Inner projections for two charged anyons with statistics parameter 2/5 in a trap

Two anyons in a plane gain the phase exp(iπα), α = 2/5, on exchange, and their wavefunction vanishes at contact. They have H = ½(p₁² + p₂² + r₁² + r₂²) + V in oscillator units, with V = 0.3/r at distance r. E is the second level with relative angular momentum α and an unexcited centre of mass.

Bounds are rounded outwards (lower ones down, upper ones up). Gaps come from the printed numbers.

Write the state as f(r) times the free r^(2/5) exp(−r²/4). On f, H = 12/5 + K + V, and means ⟨…⟩ have the weight r^(9/5) exp(−r²/2). Here Krᵏ = k rᵏ − k(k + 4/5) rᵏ⁻², so Kr = −(9/5)/r + r and Kr² = −28/5 + 2r². Its levels are 0, 2, 4, 6, … ⟨Krᵏ⟩ = 0 and ⟨r⟩ = μ = √2 Γ(19/10)/Γ(7/5) ≈ 1.532963 give ⟨r⁻¹⟩ = (5/9)μ, ⟨r²⟩ = 14/5, ⟨r³⟩ = (19/5)μ, ⟨r⁴⟩ = 336/25 and ⟨r⁵⟩ = (551/25)μ.

Schwarz's inequality gives V ≥ |g⟩⟨g|/⟨g²/V⟩ for any g. Choosing g = (K − ε)f makes this weaker repulsion solvable: it lifts as many of K's levels above ε as the quadratic form G = ⟨fg⟩ + ⟨g²/V⟩ has negative directions. Try f = 1 − (5/14)r², with Kf = 2 − (5/7)r² and 1/V = r/0.3:
⟨f²⟩ = ⟨1 − (5/7)r² + (25/196)r⁴⟩ = 1 − 2 + 12/7 = 5/7
⟨rf²⟩ = ⟨r − (5/7)r³ + (25/196)r⁵⟩ = μ − (19/7)μ + (551/196)μ = (215/196)μ.
So G ≈ 5.6052(ε − 2)² − 0.71429(ε − 2), negative from 2.000 to 2.127. Hence E − 12/5 ≥ 2.127.

At ε = 2.196, one of two levels must be lifted:
f = 1 + 0.255r − 0.48r²
g = −0.459/r + 0.492 − 0.30498r + 0.09408r²
⟨fg⟩ ≈ ⟨−0.459/r + 0.374955 + 0.0408r − 0.21985r² + 0.170381r³ − 0.0451584r⁴⟩ ≈ −0.18340
⟨g²/V⟩ ≈ ⟨0.70227/r − 1.50552 + 1.74012r − 1.28822r² + 0.618625r³ − 0.191283r⁴ + 0.0295035r⁵⟩ ≈ 0.18271.
G ≈ −0.00069 < 0, so E − 12/5 ≥ 2.196. Bazley's projection on 2, 3, 4, 8 and 16 of K's eigenfunctions gives 2.146, 2.170, 2.180, 2.193 and 2.2001.

Building f from the first n of 1, r, r², …, with Rayleigh–Ritz in the same, encloses E − 12/5. Gaps are relative to V's shift of this level, about 0.207.
n | lower | upper | gap | time
3 | 2.196 | 2.208 | 5.8% | 10 ms
4 | 2.20639 | 2.20661 | 0.11% | 10 ms
6 | 2.20659982 | 2.20660029 | 0.00023% | 20 ms
8 | 2.2066002785 | 2.2066002807 | 1.1×10⁻⁶% | 30 ms
So 4.6066002785 ≤ E ≤ 4.6066002807.